Delsarte–Yudin bounds for 31 particles on the sphere S² with the Hertzian repulsion max(0, 1 − r/1.4)^(5/2)

N = 31 classical particles lie on the unit sphere in ℝ³, and r is the chord between two. The energy E sums max(0, 1 − r/1.4)^(5/2) over all 465 pairs, and E₀ is its minimum. Particles may coincide.

Bounds are rounded outwards (lower ones down, upper ones up). Gaps and the slack on the trial come from the printed bounds, and shares of the slack are rounded so that they add up.

Write max(0, 1 − r/1.4)^(5/2) as f(t), with t = x·y = 1 − r²/2. The zonal polynomials of S² are P₁ = t, P₂ = (3t² − 1)/2, P₃ = (5t³ − 3t)/2, P₄ = (35t⁴ − 30t² + 3)/8, P₅ = (63t⁵ − 70t³ + 15t)/8, … By the addition theorem, each structure factor S_k = 1 + (2/31) Σ_pairs P_k(t) is a sum of squares. For h = Σ c_k P_k,
E = 480.5 c₀ − 15.5 h(1) + Σ_pairs (f − h) + 15.5 Σ_(k≥1) c_k S_k,
so E₀ ≥ 480.5 c₀ − 15.5 h(1) if h ≤ f and c₁, c₂, … ≥ 0. Numerically f = 0.0622 + 0.156 P₁ + 0.181 P₂ + 0.148 P₃ + 0.0967 P₄ + 0.0588 P₅ + 0.0407 P₆ + 0.0324 P₇ + 0.0257 P₈ + … No coefficient with 1 ≤ k ≤ 20 is below −10⁻⁵.

Linear programs find h, and interval arithmetic proves h ≤ f. The dual optimum (uncertified) gives a particle w partners at each contact point t, and its first negative S_k shows the least degree worth trying next. Up to degree 1 nothing beats h = 0 noticeably.
degree | t (w) with w ≥ 0.01 | f(t) | lower bound | next S_k ≤ −0.002 (k ≤ 30) | seconds
2 | −1 (7.5), 0.287 (22.5) | 0, 0.008 | 2.9 | S₃ = −15 | 0.06
3 | −0.594 (14.9), 0.52 (15.1) | 0, 0.049 | 11.53 | S₄ = −9.8 | 0.04
4 | −1 (3.3), −0.32 (15.2), 0.624 (11.5) | 0, 0, 0.089 | 15.93 | S₅ = −9.9 | 0.04
5 | −0.795 (7.8), −0.164 (7.4), 0.083 (6.5), 0.707 (8.3) | 0, 0, 0.0002, 0.138 | 17.883 | S₆ = −6.1 | 0.08
7 | −0.873 (4.9), −0.395 (9.3), 0.239 (9.6), 0.762 (6.1) | 0, 0, 0.005, 0.183 | 18.216 | S₈ = −3.6 | 0.04
9 | −0.998 (1), −0.767 (5.8), −0.295 (8.4), 0.247 (7.4), 0.476 (1.9), 0.776 (5.4) | 0, 0, 0, 0.005, 0.037, 0.197 | 18.3336 | S₁₁ = −0.59 | 0.06
12 | −1 (1), …, −0.28 (7.9), 0.217 (5.4), 0.39 (3.8), 0.775 (5.6) | 0, …, 0, 0.004, 0.02, 0.196 | 18.3364 | S₁₅ = −1.1 | 0.06
30 | −1 (0.94), …, 0.246 (6.3), 0.412 (2.5), 0.556 (0.09), 0.775 (5.5) | 0, …, 0.005, 0.024, 0.061, 0.196 | 18.3380 | – | 0.1

The best of 300 descents has, numerically, the point group C3v, 9 kinds of site and the Delaunay coordinations 5 (×12), 6 (×19), with t from −1 to 0.807. Its S_k start 6×10⁻⁷, 3.2×10⁻⁵, 0.00016, 0.0012, 0.0056, 0.022, 0.027, 0.090. Its verified energy gives 18.3380 ≤ E₀ ≤ 18.3864. Random positions average 28.93, so the correlation energy (the amount that the upper bound saves) is 10.54. Relative to the correlation energy, the gap is 147% at degree 2, 65% at 3, 23% at 4, 4.8% at 5, 1.6% at 7, 0.50% at 9, 0.47% at 12 and 0.46% at 30.

A short certificate is exactly
h = 0.058717 + 0.14599 P₁ + 0.16564 P₂ + 0.12805 P₃ + 0.07355 P₄ + 0.03446 P₅ + 0.0165 P₆ + 0.00926 P₇ + 0.00437 P₈ + 0.00102 P₉,
with h ≤ f proved on 38 subintervals. It has h(1) = 0.637557 against f(1) = 1, so E₀ ≥ 18.3313. Its slack on the trial is 0.0551. From unrounded values, the S_k supply 62.0% of that, including S₄ (2.4%), S₅ (5.4%), S₆ (10.3%), S₇ (7.1%), S₈ (11.1%) and S₉ (24.9%). The table shares out the rest, assigning the trial's pairs to the nearest local minimum of f − h.
t | P₁, P₂, P₃, P₄, P₅, P₆, P₇, P₈, P₉ | f | h | pairs | share of slack
−0.994 | −0.994, 0.982, −0.964, 0.941, −0.912, 0.878, −0.839, 0.795, −0.747 | 0 | −0.000003 | 18 | 0.2%
−0.772 | −0.772, 0.394, 0.008, −0.306, 0.419, −0.338, 0.125, 0.114, −0.278 | 0 | −0.000002 | 87 | 2.4%
−0.294 | −0.294, −0.37, 0.377, 0.084, −0.346, 0.117, 0.233, −0.231, −0.079 | 0 | −3×10⁻⁸ | 129 | 11.2%
0.248 | 0.248, −0.408, −0.334, 0.161, 0.339, 0.02, −0.281, −0.148, 0.181 | 0.005416 | 0.005408 | 111 | 13.2%
0.477 | 0.477, −0.159, −0.444, −0.252, 0.139, 0.332, 0.174, −0.134, −0.276 | 0.037694 | 0.037688 | 33 | 0.9%
0.776 | 0.776, 0.403, 0.004, −0.297, −0.418, −0.347, −0.142, 0.097, 0.268 | 0.196782 | 0.196773 | 87 | 10.1%

The same h gives E₀ ≥ 0.0293585N² − 0.3187785N for every N.
N | lower | upper
29 | 15.4459 | 15.5372
30 | 16.8592 | 16.9299
31 | 18.3313 | 18.3864
32 | 19.8621 | 19.8824
33 | 21.4517 | 21.5000